From DQG towards DQG+T1+T2, one inequality at a time: HSiP⁻, (7e, 5o)

The model geometry is Cs, with these bond lengths in Å: Si–P 2.10; Si–H 1.56. Angle: H–Si–P 102°. H is the Coulomb Hamiltonian of 7 electrons in the 5 natural orbitals of a ²A′ CASSCF/cc-pVDZ solution, with 12 inner orbitals (10 a′, 2 a″) kept full. This finite model is defined by its integrals in double precision, and its lower bounds say nothing about the continuum.

Orbitals (Cs labels; main atomic weights):
1 (a′): nonbonding; P 3s 39%, P 3p 38%
2 (a′): on Si; Si 3p 49%, Si 3s 37%
3 (a″): π(Si–P); P 3p 63%, Si 3p 36%
4 (a′): on P; P 3p 87%
5 (a″): π*(Si–P); Si 3p 62%, P 3p 37%

The determinant Φ with occupations |22210⟩ and unpaired spins up lies at −630.2064 hartree. E is H's lowest doublet eigenvalue, in millihartree (mEh) from there, and −E will be called the correlation energy. Starting from the DQG lower bound, how much does each short violated inequality of type T1 or T2 buy?

Energy bounds are rounded outwards (lower ones down, upper ones up). The gaps and percentages that follow come from the printed numbers, and are rounded up where marked ≤.

⟨H⟩ is linear in the one- and two-electron density matrices (the moments), so its minimum under conditions that every state obeys is a lower bound, here certified in interval arithmetic. The minimizing moments are called the optimum. With annihilators a, occupations n = a†a and their total N, ⟨B†B⟩ ≥ 0 for any linear combination B of monomials aa (D), a†a† (Q) or a†a (G). For aaa (T1) or a†aa (T2), the three-electron terms cancel in ⟨B†B + BB†⟩ ≥ 0. With S_z = S = 1/2, the sum rules are ⟨X(N↑ − 4)⟩ = ⟨X(N↓ − 3)⟩ = ⟨XS₊⟩ = 0 for X = 1 or a†a.

Full CI (20 ²A′ functions) gives a state Ψ with the leading weights |22210⟩ 0.939, |22012⟩ 0.037, |21121⟩ 0.012, |22111⟩ 0.0067, |20212⟩ 0.0031, |02212⟩ 0.00098 and occupations 1.997, 1.981, 1.907, 1.013, 0.103. Ψ proves E ≤ −26.5065 and is numerically exact, so a lower bound's gap to that is its own slack. DQG gives E ≥ −27.306, a gap of 3.0% of the correlation energy, and DQG+T1+T2 gives E ≥ −26.5066 (≤ 0.00038%, in 0.5 s). Each step below finds a few monomials that expose a violation in the last optimum, imposes the condition on all their combinations (a small block of its matrix), and minimizes again. Progress is given as a share of the way from DQG to DQG+T1+T2. Moments are uncertified, and those of the DQG optimum include the occupations 1.996, 1.973, 1.899, 1.022, 0.111.

Step 1. The optimum violates T2 on orbitals 3 [π(Si–P)], 4 [on P] and 5 [π*(Si–P)]. Take B₁ = a†₃↑a₅↓a₄↓, B₂ = a†₅↑a₄↓a₃↓ and B₃ = a†₅↑a₅↓a₄↓ (braces are anticommutators).
rounded mean of | Ψ | DQG
{B₁†, B₁} = (1−n₃↑)n₄↓n₅↓ + n₃↑(1−n₄↓)(1−n₅↓) = n₃↑ − n₃↑n₄↓ − n₃↑n₅↓ + n₄↓n₅↓ | 0.9388 | 0.9357
{B₂†, B₂} = n₃↓n₄↓(1−n₅↑) + (1−n₃↓)(1−n₄↓)n₅↑ | 0.0368 | 0.0376
{B₃†, B₃} = n₄↓(1−n₅↑)n₅↓ + (1−n₄↓)n₅↑(1−n₅↓) | 0.0048 | 0.0064
{B₁†, B₂} = [n₄↓ + (1−n₄↓)]a†₅↑a†₅↓a₃↓a₃↑ = a†₅↑a†₅↓a₃↓a₃↑ | −0.1857 | −0.1897
{B₁†, B₃} = −[n₄↓n₅↓ − (1−n₄↓)(1−n₅↓)]a†₅↑a₃↑ = (1 − n₄↓ − n₅↓)a†₅↑a₃↑ | −0.0335 | −0.0304
{B₂†, B₃} = −[n₄↓(1−n₅↑) − (1−n₄↓)n₅↑]a†₃↓a₅↓ = −(n₄↓ − n₅↑)a†₃↓a₅↓ | 0.0064 | 0.0008
For B = B₁ + 4B₂ + 2B₃, the last column gives ⟨B†B + BB†⟩ = 0.9357 + 16×0.0376 + 4×0.0064 − 8×0.1897 − 4×0.0304 + 16×0.0008 = −0.0635, against 0.0296 in Ψ. Then E ≥ −27.176, up by 0.130, and 16% of the way.

Step 2. The optimum violates T2 on orbitals 2 [on Si], 3 [π(Si–P)], 4 [on P] and 5 [π*(Si–P)]. Take B₁ = a†₃↑a₅↓a₄↓, B₂ = a†₃↑a₅↓a₂↓ and B₃ = a†₅↑a₅↓a₂↓.
rounded mean of | Ψ | after step 1
{B₁†, B₁} = (1−n₃↑)n₄↓n₅↓ + n₃↑(1−n₄↓)(1−n₅↓) = n₃↑ − n₃↑n₄↓ − n₃↑n₅↓ + n₄↓n₅↓ | 0.9388 | 0.9361
{B₂†, B₂} = n₂↓(1−n₃↑)n₅↓ + (1−n₂↓)n₃↑(1−n₅↓) | 0.0368 | 0.0386
{B₃†, B₃} = n₂↓(1−n₅↑)n₅↓ + (1−n₂↓)n₅↑(1−n₅↓) | 0.0093 | 0.0100
{B₁†, B₂} = [(1−n₃↑)n₅↓ − n₃↑(1−n₅↓)]a†₄↓a₂↓ = −(n₃↑ − n₅↓)a†₄↓a₂↓ | 0.0046 | 0.0012
{B₁†, B₃} = −[n₅↓ + (1−n₅↓)]a†₄↓a†₅↑a₃↑a₂↓ = −a†₄↓a†₅↑a₃↑a₂↓ | 0.0869 | 0.0946
{B₂†, B₃} = −[n₂↓n₅↓ − (1−n₂↓)(1−n₅↓)]a†₅↑a₃↑ = (1 − n₂↓ − n₅↓)a†₅↑a₃↑ | 0.0066 | 0.0083
For B = B₁ + 2B₂ − 9B₃, the last column gives ⟨B†B + BB†⟩ = 0.9361 + 4×0.0386 + 81×0.0100 + 4×0.0012 − 18×0.0946 − 36×0.0083 = −0.0963, against 0.0559 in Ψ. Then E ≥ −27.148, up by 0.028, and 20% of the way.

Step 3. The optimum violates T2 on orbitals 2 [on Si], 3 [π(Si–P)], 4 [on P] and 5 [π*(Si–P)]. Take B₁ = a†₃↑a₅↓a₄↓, B₂ = a†₅↑a₄↓a₃↓ and B₃ = a†₃↑a₃↓a₂↓.
rounded mean of | Ψ | after step 2
{B₁†, B₁} = (1−n₃↑)n₄↓n₅↓ + n₃↑(1−n₄↓)(1−n₅↓) = n₃↑ − n₃↑n₄↓ − n₃↑n₅↓ + n₄↓n₅↓ | 0.9388 | 0.9363
{B₂†, B₂} = n₃↓n₄↓(1−n₅↑) + (1−n₃↓)(1−n₄↓)n₅↑ | 0.0368 | 0.0390
{B₃†, B₃} = n₂↓(1−n₃↑)n₃↓ + (1−n₂↓)n₃↑(1−n₃↓) | 0.0048 | 0.0044
{B₁†, B₂} = [n₄↓ + (1−n₄↓)]a†₅↑a†₅↓a₃↓a₃↑ = a†₅↑a†₅↓a₃↓a₃↑ | −0.1857 | −0.1895
{B₁†, B₃} = [(1−n₃↑) + n₃↑]a†₄↓a†₅↓a₃↓a₂↓ = a†₄↓a†₅↓a₃↓a₂↓ | −0.0556 | −0.0653
{B₂†, B₃} = −[n₃↓ + (1−n₃↓)]a†₃↑a†₄↓a₅↑a₂↓ = −a†₃↑a†₄↓a₅↑a₂↓ | 0.0112 | 0.0114
For B = B₁ + 3B₂ + 4B₃, the last column gives ⟨B†B + BB†⟩ = 0.9363 + 9×0.0390 + 16×0.0044 − 6×0.1895 − 8×0.0653 + 24×0.0114 = −0.0281, against 0.0566 in Ψ. Then E ≥ −27.112, up by 0.036, and 24% of the way.

Step 4. The optimum violates T2 on orbitals 2 [on Si], 3 [π(Si–P)], 4 [on P] and 5 [π*(Si–P)]. Take B₁ = a†₃↑a₅↓a₄↓, B₂ = a†₃↑a₄↓a₃↓ and B₃ = a†₃↑a₃↓a₂↓.
rounded mean of | Ψ | after step 3
{B₁†, B₁} = (1−n₃↑)n₄↓n₅↓ + n₃↑(1−n₄↓)(1−n₅↓) = n₃↑ − n₃↑n₄↓ − n₃↑n₅↓ + n₄↓n₅↓ | 0.9388 | 0.9361
{B₂†, B₂} = (1−n₃↑)n₃↓n₄↓ + n₃↑(1−n₃↓)(1−n₄↓) | 0.0094 | 0.0113
{B₃†, B₃} = n₂↓(1−n₃↑)n₃↓ + (1−n₂↓)n₃↑(1−n₃↓) | 0.0048 | 0.0049
{B₁†, B₂} = −[(1−n₃↑)n₄↓ − n₃↑(1−n₄↓)]a†₅↓a₃↓ = (n₃↑ − n₄↓)a†₅↓a₃↓ | 0.0310 | 0.0279
{B₁†, B₃} = [(1−n₃↑) + n₃↑]a†₄↓a†₅↓a₃↓a₂↓ = a†₄↓a†₅↓a₃↓a₂↓ | −0.0556 | −0.0640
{B₂†, B₃} = −[(1−n₃↑)n₃↓ − n₃↑(1−n₃↓)]a†₄↓a₂↓ = (n₃↑ − n₃↓)a†₄↓a₂↓ | −0.0049 | −0.0059
For B = B₁ + 5B₂ + 13B₃, the last column gives ⟨B†B + BB†⟩ = 0.9361 + 25×0.0113 + 169×0.0049 + 10×0.0279 − 26×0.0640 − 130×0.0059 = −0.1053, against 0.2124 in Ψ. Then E ≥ −27.099, up by 0.013, and 26% of the way.

Step 5. The optimum violates T2 on orbitals 2 [on Si] and 4 [on P]. Take B₁ = a†₄↑a₄↓a₂↓ and B₂ = a†₂↑a₄↓a₂↓.
rounded mean of | Ψ | after step 4
{B₁†, B₁} = n₂↓(1−n₄↑)n₄↓ + (1−n₂↓)n₄↑(1−n₄↓) = n₄↑ − n₂↓n₄↑ + n₂↓n₄↓ − n₄↑n₄↓ | 0.0077 | 0.0069
{B₂†, B₂} = (1−n₂↑)n₂↓n₄↓ + n₂↑(1−n₂↓)(1−n₄↓) | 0.0015 | 0.0008
{B₁†, B₂} = −[n₂↓n₄↓ − (1−n₂↓)(1−n₄↓)]a†₂↑a₄↑ = (1 − n₂↓ − n₄↓)a†₂↑a₄↑ | −0.0030 | −0.0029
In the last column the cross term's size exceeds the Cauchy–Schwarz limit √(0.0069×0.0008) = 0.0023. For B = B₁ + 2B₂, ⟨B†B + BB†⟩ = 0.0069 + 4×0.0008 − 4×0.0029 = −0.0015, against 0.0017 in Ψ. Then E ≥ −27.089, up by 0.010, and 27% of the way.

Step 6. The optimum violates T2 on orbitals 2 [on Si], 3 [π(Si–P)], 4 [on P] and 5 [π*(Si–P)]. Take B₁ = a†₅↑a₃↓a₂↓, B₂ = a†₃↑a₅↓a₂↓, B₃ = a†₅↑a₅↓a₄↓ and B₄ = a†₃↑a₃↓a₂↓, with {B₃†, B₄} = 0.
rounded mean of | Ψ | after step 5
{B₁†, B₁} = n₂↓n₃↓(1−n₅↑) + (1−n₂↓)(1−n₃↓)n₅↑ = n₅↑ + n₂↓n₃↓ − n₂↓n₅↑ − n₃↓n₅↑ | 0.9388 | 0.9362
{B₂†, B₂} = n₂↓(1−n₃↑)n₅↓ + (1−n₂↓)n₃↑(1−n₅↓) | 0.0368 | 0.0380
{B₃†, B₃} = n₄↓(1−n₅↑)n₅↓ + (1−n₄↓)n₅↑(1−n₅↓) | 0.0048 | 0.0053
{B₄†, B₄} = n₂↓(1−n₃↑)n₃↓ + (1−n₂↓)n₃↑(1−n₃↓) | 0.0048 | 0.0052
{B₁†, B₂} = −[n₂↓ + (1−n₂↓)]a†₃↑a†₃↓a₅↓a₅↑ = −a†₃↑a†₃↓a₅↓a₅↑ | 0.1857 | 0.1871
{B₁†, B₃} = [(1−n₅↑) + n₅↑]a†₂↓a†₃↓a₅↓a₄↓ = a†₂↓a†₃↓a₅↓a₄↓ | −0.0556 | −0.0639
{B₁†, B₄} = −[n₂↓n₃↓ − (1−n₂↓)(1−n₃↓)]a†₃↑a₅↑ = (1 − n₂↓ − n₃↓)a†₃↑a₅↑ | 0.0335 | 0.0366
{B₂†, B₃} = [n₅↓ + (1−n₅↓)]a†₂↓a†₅↑a₄↓a₃↑ = a†₂↓a†₅↑a₄↓a₃↑ | −0.0112 | −0.0119
{B₂†, B₄} = [n₂↓(1−n₃↑) − (1−n₂↓)n₃↑]a†₅↓a₃↓ = (n₂↓ − n₃↑)a†₅↓a₃↓ | 0.0063 | 0.0051
For B = B₁ − 3B₂ + 3B₃ − 2B₄, the last column gives ⟨B†B + BB†⟩ = 0.9362 + 9×0.0380 + 9×0.0053 + 4×0.0052 − 6×0.1871 − 6×0.0639 − 4×0.0366 + 18×0.0119 + 12×0.0051 = −0.0303, against 0.0278 in Ψ. Then E ≥ −26.947, up by 0.142, and 45% of the way.

Step 7. The optimum violates T2 on orbitals 2 [on Si], 3 [π(Si–P)], 4 [on P] and 5 [π*(Si–P)]. Take B₁ = a†₂↑a₅↓a₃↓ and B₂ = a†₄↑a₅↓a₃↓.
rounded mean of | Ψ | after step 6
{B₁†, B₁} = (1−n₂↑)n₃↓n₅↓ + n₂↑(1−n₃↓)(1−n₅↓) = n₂↑ − n₂↑n₃↓ − n₂↑n₅↓ + n₃↓n₅↓ | 0.0078 | 0.0060
{B₂†, B₂} = n₃↓(1−n₄↑)n₅↓ + (1−n₃↓)n₄↑(1−n₅↓) | 0.0013 | 0.0003
{B₁†, B₂} = −[n₃↓n₅↓ − (1−n₃↓)(1−n₅↓)]a†₄↑a₂↑ = (1 − n₃↓ − n₅↓)a†₄↑a₂↑ | 0.0030 | 0.0027
In the last column the cross term's size exceeds the Cauchy–Schwarz limit √(0.0060×0.0003) = 0.0013. For B = B₁ − 2B₂, ⟨B†B + BB†⟩ = 0.0060 + 4×0.0003 − 4×0.0027 = −0.0036, against 0.0010 in Ψ. Then E ≥ −26.928, up by 0.019, and 47% of the way.

Step 8. The optimum violates T2 on orbitals 2 [on Si], 3 [π(Si–P)], 4 [on P] and 5 [π*(Si–P)]. Take B₁ = a†₅↑a₃↓a₂↓, B₂ = a†₃↑a₄↓a₃↓ and B₃ = a†₅↑a₅↓a₄↓.
rounded mean of | Ψ | after step 7
{B₁†, B₁} = n₂↓n₃↓(1−n₅↑) + (1−n₂↓)(1−n₃↓)n₅↑ = n₅↑ + n₂↓n₃↓ − n₂↓n₅↑ − n₃↓n₅↑ | 0.9388 | 0.9373
{B₂†, B₂} = (1−n₃↑)n₃↓n₄↓ + n₃↑(1−n₃↓)(1−n₄↓) | 0.0094 | 0.0098
{B₃†, B₃} = n₄↓(1−n₅↑)n₅↓ + (1−n₄↓)n₅↑(1−n₅↓) | 0.0048 | 0.0058
{B₁†, B₂} = [n₃↓ + (1−n₃↓)]a†₂↓a†₃↑a₅↑a₄↓ = a†₂↓a†₃↑a₅↑a₄↓ | −0.0869 | −0.0936
{B₁†, B₃} = [(1−n₅↑) + n₅↑]a†₂↓a†₃↓a₅↓a₄↓ = a†₂↓a†₃↓a₅↓a₄↓ | −0.0556 | −0.0624
{B₂†, B₃} = −[n₄↓ + (1−n₄↓)]a†₃↓a†₅↑a₅↓a₃↑ = −a†₃↓a†₅↑a₅↓a₃↑ | 0.0043 | 0.0047
For B = B₁ + 7B₂ + 5B₃, the last column gives ⟨B†B + BB†⟩ = 0.9373 + 49×0.0098 + 25×0.0058 − 14×0.0936 − 10×0.0624 + 70×0.0047 = −0.0429, against 0.0478 in Ψ. Then E ≥ −26.907, up by 0.021, and 50% of the way.

Some later steps, taken in the same way:
step | type | the block's lowest eigenvalue | E ≥ | of the way | gap over −E
10 | T2 | −0.0011 | −26.773 | 67% | 1.0%
15 | T2 | −0.00020 | −26.674 | 79% | 0.63%
20 | T2 | −0.00017 | −26.638 | 84% | 0.50%
30 | T2 | −0.00014 | −26.604 | 88% | 0.37%
40 | T2 | −0.000010 | −26.598 | 89% | 0.35%

At step 10, withdrawing the block of step 1, 2, 3, 4, 5, 6, 7 or 8 would cost 0.022, under 0.001, under 0.001, 0.004, 0.058, 0.219, 0.010 or under 0.001 mEh. After step 40, the whole matrices still have an eigenvalue of −0.00080 in T1 and −0.0010 in T2.